The saturation field of the Kondo–Heisenberg model on the triangular lattice

Spin-½ electrons move on an infinite two-dimensional lattice. Each site i also has a localized spin ½, labelled i′. The bond vectors, in the lattice basis, are (1,0), (0,1), (1,1). Each site has six bonds.

  H = Σ_bonds [−t T_ij + J′ S_i′·S_j′] + Σ_sites J_K S_i·S_i′,

with T_ij = Σ_σ (c†_iσ c_jσ + h.c.), n_i = n_i↑ + n_i↓ and S_i the spin at i. Here t = 1, J′ = 1 and J_K = 1. There is n = 1 electron per site. A field adds −ω times the total Sᶻ. What is the least ω = ω_c at which the state with all spins up is a ground state?

Bounds are rounded outwards (lower ones down, upper ones up), and Lanczos's values of Δ up; a tiny safety margin can shift even round values. Percentages come from the printed bounds.

A lower bound on ω_c. The polarized state cannot hop, and is an eigenstate of H with energy 1 per site. If one flipped spin changes H by Δ, a dilute gas of them wins for ω < −Δ. Apply S⁻_i, summed over the cells R with phase exp(ik·R) at k = (0, π). Lanczos's recursion from this state has the diagonal elements −0.5, −73/130, ≈−0.42630, ≈−0.52750, ≈−0.53685 and squared couplings 16.25, 84224/4225, ≈15.027, ≈17.502. Numbers marked ≈ are rounded from exact fractions, which the later steps use. Two vectors give Δ = −69/130 − √(4/4225 + 16.25) ≤ −4.5620, and further ones −6.5261, −7.2743 and −7.6958.
A larger basis has every configuration, up to translation, that H reaches in a few steps from a flip within one site. With 128 of them, the lowest Δ is about −1.000 at k = (0, 0), −5.957 at (0, π/2), −8.216 at (0, π), −4.360 at (π/3, −π/3), −7.183 at (2π/3, −2π/3), −9.176 at (2π/3, 2π/3) and −8.598 at (π, π/2). At k = (2π/3, 2π/3) the proved bounds are:
steps | configurations | ω_c is at least
1 | 8 | 6.0503
2 | 20 | 7.8220
3 | 38 | 8.5302
4 | 62 | 8.8718
6 | 128 | 9.1762
9 | 272 | 9.3405
12 | 470 | 9.4054
The flip can also fall apart. A hole at k = (2π/3, 2π/3) changes H by at most −3.2499, and a distant down electron at k = (0, 0) by at most −6.2500, so ω_c ≥ 9.4999, which is better.

An upper bound. Spread the terms of one cell of H − ωSᶻ − μ Σ n_i over equivalent places in a cluster operator h. The whole is then a positive sum of symmetric copies of h, so if all spins up is lowest in each, it is an exact ground state. The table has the least ω for which this was proved, with each type of term's total shared equally and with the shares optimized. Sites are named by position, so 10 is the site at (1,0).
row | sites | bonds | equal weights | optimized | excess over 9.4999 | seconds
(a) | 00 01 | 1 | 12.521 | 12.521 | 32% | <0.1
(b) | 00 01 11 | 3 | 9.519 | 9.519 | 0.20% | 0.1
(c) | 00 01 10 11 | 5 | 10.408 | 9.514 | 0.15% | 0.8

Row (a), with sites numbered from 1 as listed, has bonds 12. At ω = 12.53 and μ = 0, take
  h = −3 T_12 + (S_1·S_1′ + S_2·S_2′)/2 + 3 S_1′·S_2′ − 12.53(Sᶻ_1 + Sᶻ_2)/2 − 12.53(Sᶻ_1′ + Sᶻ_2′)/2.
All spins up has −11.53. With Sᶻ lower by ½, 1, 3/2, … the lowest levels exceed that by about 0.008, 0.005, 3.14, 3.27, 9.41, 12.53, 18.80, 25.06. So ω_c ≤ 12.53. The table's 12.521 has a separate certificate, not shown, with less rounded coefficients.

Row (b) has bonds 12 13 23. At ω = 9.52 and μ = −1.491, take
  h = −3(T_12 + T_13 + T_23)/3 + (S_1·S_1′ + S_2·S_2′ + S_3·S_3′)/3 + 3(S_1′·S_2′ + S_1′·S_3′ + S_2′·S_3′)/3 + 1.491(n_1 + n_2 + n_3)/3 − 9.52(Sᶻ_1 + Sᶻ_2 + Sᶻ_3)/3 − 9.52(Sᶻ_1′ + Sᶻ_2′ + Sᶻ_3′)/3.
All spins up has −7.029. The levels exceed that by about 0.0003, 0.0005, 0.0007, 1.57, 1.68, 4.50, 4.85, 7.91, 9.52, 12.69, 15.87, 19.04. So ω_c ≤ 9.52. The table's 9.519 has a separate certificate.

Result: 9.4999 ≤ ω_c ≤ 9.514. So no larger complex can lie more than 0.0141 per flip below the best of the trial states. The upper bound comes from row (c), by a separate certificate that is not shown.